Order of two Bloch levels at k = (1/2, 1/2, 0) in a rhombohedral lattice with space group R3c

A particle in the infinite continuum has H = −∇² + V, with

V = −0.4 C₁ − 0.2 C₂
C₁ = sin(x − 2z) − sin(y + 2z) − sin(x − y + 2z)
C₂ = cos(3x − 2y − z) − cos(3x − y + z) − cos(2x − 3y − z) + cos(2x + y + z) + cos(x − 3y + z) − cos(x + 2y − z)

The coordinates are the phases bᵢ·r of the conventional cell's reciprocal basis, so ∇² = ∂x² + ∂x∂y + ∂y² + 0.75∂z², with energies in units of ħ²b₁²/2m. Reciprocal vectors G = (h, j, l) have integer entries with j + l − h divisible by 3, and |G|² = h² + hj + j² + 0.75l².

At Bloch vector k = (1/2, 1/2, 0), sector A is odd under (x, y, z) → (−y, −x, z + π). Sector B is even under (−y, −x, z + π). Bound their lowest levels, E_A and E_B, and Δ = E_B − E_A.

Bounds and percentage ranges are rounded outwards (lower limits down, upper ones up), and each term in a sum's upper bound is rounded up. Percentages, and bounds on Δ for this V, come from the printed numbers.

Term by term V ≥ −(0.4×3 + 0.2×6) = −2.4, and subdividing the cell proves V ≥ v = −1.34.

Sector A has symmetrized waves of kinetic energy 0.75, 1, 1, …, of which nine are needed.

function | kinetic energy t | mean square
f₁ = sin(x/2 + y/2) | 0.75 | 1/2
f₂ = sin(3x/2 + y/2 + z) − sin(x/2 + 3y/2 − z) | 4 | 1
f₃ = cos(3x/2 − y/2 + 2z) − cos(x/2 − 3y/2 + 2z) | 4.75 | 1
f₄ = sin(5x/2 − 3y/2 + z) + sin(3x/2 − 5y/2 + z) | 5.5 | 1
f₅ = cos(3x/2 + y/2 − 2z) − cos(x/2 + 3y/2 + 2z) | 6.25 | 1
f₆ = sin(5x/2 − 5y/2 − z) | 7 | 1/2
f₇ = sin(7x/2 − 3y/2 − z) + sin(3x/2 − 7y/2 − z) | 10 | 1
f₈ = sin(7x/2 − y/2 + z) + sin(x/2 − 7y/2 + z) | 11.5 | 1
f₉ = sin(5x/2 + 3y/2 + z) − sin(3x/2 + 5y/2 − z) | 13 | 1

C₁f₁ = (1/2) f₃ − (1/2) f₅
C₂f₁ = −(1/2) f₂ + (1/2) f₄ − f₆ + (1/2) f₇ − (1/2) f₈ + (1/2) f₉
Vf₁ = 0.1 f₂ − 0.2 f₃ − 0.1 f₄ + 0.2 f₅ + 0.2 f₆ − 0.1 f₇ + 0.1 f₈ − 0.1 f₉

So f₁ has energy θ = 0.75, and squared couplings (after normalization) w₂ = 0.1²×2 = 0.02, w₃ = 0.2²×2 = 0.08, w₄ = 0.1²×2 = 0.02, w₅ = 0.2²×2 = 0.08, w₆ = 0.2² = 0.04, w₇ = 0.1²×2 = 0.02, w₈ = 0.1²×2 = 0.02 and w₉ = 0.1²×2 = 0.02. W = V − v is nonnegative with mean 1.34 in f₁, so Cauchy–Schwarz gives W ≥ |Wf₁⟩⟨Wf₁|/⟨f₁, Wf₁⟩ (Aronszajn). This rank-one term lifts the lowest level of −∇² + v from −0.59 to at least E, for any E between that and the next level, −0.34, at which Σ w/(t + v − E) ≤ 1.34²/(E + 0.59) − 1.34. At E = −0.35 the left side is 0.02/3.01 + 0.08/3.76 + 0.02/4.51 + 0.08/5.26 + 0.04/6.01 + 0.02/9.01 + 0.02/10.51 + 0.02/12.01 ≤ 0.007 + 0.022 + 0.005 + 0.016 + 0.007 + 0.003 + 0.002 + 0.002 = 0.064 and the right is at least 6.141, so E_A ≥ −0.35. V averages 0 in f₃, so f₁ + u f₃ has energy (0.75 − 0.8 u + 9.5 u²)/(1 + 2 u²), and u = 0.05 gives E_A ≤ 0.74.

Sector B starts at t = 0.75, 2.25, 2.25, …, of which nine are needed.

function | t | mean square
g₁ = cos(x/2 + y/2) | 0.75 | 1/2
g₂ = sin(x/2 − y/2 − 2z) | 3.25 | 1/2
g₃ = cos(3x/2 + y/2 + z) − cos(x/2 + 3y/2 − z) | 4 | 1
g₄ = sin(3x/2 − y/2 + 2z) + sin(x/2 − 3y/2 + 2z) | 4.75 | 1
g₅ = cos(5x/2 − 3y/2 + z) − cos(3x/2 − 5y/2 + z) | 5.5 | 1
g₆ = sin(3x/2 + y/2 − 2z) − sin(x/2 + 3y/2 + 2z) | 6.25 | 1
g₇ = cos(7x/2 − 3y/2 − z) − cos(3x/2 − 7y/2 − z) | 10 | 1
g₈ = cos(7x/2 − y/2 + z) − cos(x/2 − 7y/2 + z) | 11.5 | 1
g₉ = cos(5x/2 + 3y/2 + z) − cos(3x/2 + 5y/2 − z) | 13 | 1

C₁g₁ = g₂ − (1/2) g₄ + (1/2) g₆
C₂g₁ = (1/2) g₃ − (1/2) g₅ + (1/2) g₇ − (1/2) g₈ + (1/2) g₉
Vg₁ = −0.4 g₂ − 0.1 g₃ + 0.2 g₄ + 0.1 g₅ − 0.2 g₆ − 0.1 g₇ + 0.1 g₈ − 0.1 g₉

Here θ = 0.75, and w₂ = 0.4² = 0.16, w₃ = 0.1²×2 = 0.02, w₄ = 0.2²×2 = 0.08, w₅ = 0.1²×2 = 0.02, w₆ = 0.2²×2 = 0.08, w₇ = 0.1²×2 = 0.02, w₈ = 0.1²×2 = 0.02 and w₉ = 0.1²×2 = 0.02. Now W has mean 1.34, and E = 0.58 lies between −0.59 and 0.91. The sum is 0.16/1.33 + 0.02/2.08 + 0.08/2.83 + 0.02/3.58 + 0.08/4.33 + 0.02/8.08 + 0.02/9.58 + 0.02/11.08 ≤ 0.121 + 0.010 + 0.029 + 0.006 + 0.019 + 0.003 + 0.003 + 0.002 = 0.193, against 1.34²/1.17 − 1.34 ≥ 0.194, so E_B ≥ 0.58. V averages 0 in g₂, so g₁ + u g₂ has energy (0.75 − 0.8 u + 3.25 u²)/(1 + u²), and u = 0.16 gives E_B ≤ 0.69.

So far −0.16 ≤ Δ ≤ 1.04, which leaves the order open. Now let P project on a sector's n functions of least kinetic energy, listed above or not. Ritz's upper bound ignores the rest. Schur's lower bound keeps the couplings to them, but lowers V to −1.34 among them. Aronszajn's lowers W = V + 1.34 ≥ 0 to WP(PWP)⁻¹PW, and also bounds the second level, which Temple's inequality needs.

sector | n | Ritz (upper) | Schur | Aronszajn | Temple | (upper − best lower)/splitting | time
A | 1 | 0.75 | −0.35 | −0.35 | no bound | 1963% | 5 ms
A | 3 | 0.75 | 0.61 | 0.63 | no bound | 214% | 5 ms
A | 7 | 0.744 | 0.675 | 0.678 | no bound | 118% | 5 ms
A | 16 | 0.706 | 0.690 | 0.690 | −10.711 | 29% | 8 ms
A | 36 | 0.6949 | 0.6928 | 0.6928 | −0.2552 | 3.7% | 12 ms
A | 81 | 0.693104 | 0.693079 | 0.693079 | 0.672915 | 0.045% | 30 ms
A | 183 | 0.69308088 | 0.69308044 | 0.69308044 | 0.69249745 | 0.00079% | 94 ms
B | 1 | 0.75 | 0.56 | 0.58 | −1.88 | 303% | 4 ms
B | 3 | 0.75 | 0.55 | 0.58 | −0.29 | 303% | 4 ms
B | 7 | 0.687 | 0.617 | 0.622 | 0.493 | 116% | 5 ms
B | 17 | 0.6434 | 0.6362 | 0.6363 | 0.5966 | 13% | 7 ms
B | 38 | 0.6393 | 0.6368 | 0.6368 | 0.6200 | 4.5% | 14 ms
B | 87 | 0.637070 | 0.637053 | 0.637053 | 0.636827 | 0.030% | 35 ms
B | 193 | 0.63705480 | 0.63705446 | 0.63705446 | 0.63704674 | 0.00061% | 0.1 s

Hence −0.05602642 ≤ Δ ≤ −0.05602564, and B is lower. Among all the levels at this k (uncertified), E_A is band 2 and E_B is band 1.

First-order perturbation theory gives Δ = 0, missing the splitting. Second order gives 0.75 − 0.02/3.25 − 0.08/4 − 0.02/4.75 − 0.08/5.5 − 0.04/6.25 − 0.02/9.25 − 0.02/10.75 − 0.02/12.25 ≈ 0.6930349 for A, which is provably too low, by 0.081% to 0.083% of |Δ|. For B it gives 0.75 − 0.16/2.5 − 0.02/3.25 − 0.08/4 − 0.02/4.75 − 0.08/5.5 − 0.02/9.25 − 0.02/10.75 − 0.02/12.25 ≈ 0.6354349, which is provably too low, by about 2.9% of |Δ|.

With λV in place of V, the two unrounded second-order sums predict Δ ≈ −0.0576 λ².

λ | predicted | certified Δ
−1 | −0.0576 | [−0.0561, −0.0560]
0.25 | −0.00360 | [−0.00360, −0.00359]
0.5 | −0.0144 | [−0.0144, −0.0143]
1 | −0.0576 | [−0.0561, −0.0560]
2 | −0.230 | [0.0176, 0.0177]
4 | −0.922 | [0.0729, 0.0730]

By continuity the two levels cross between λ = 1 and 2.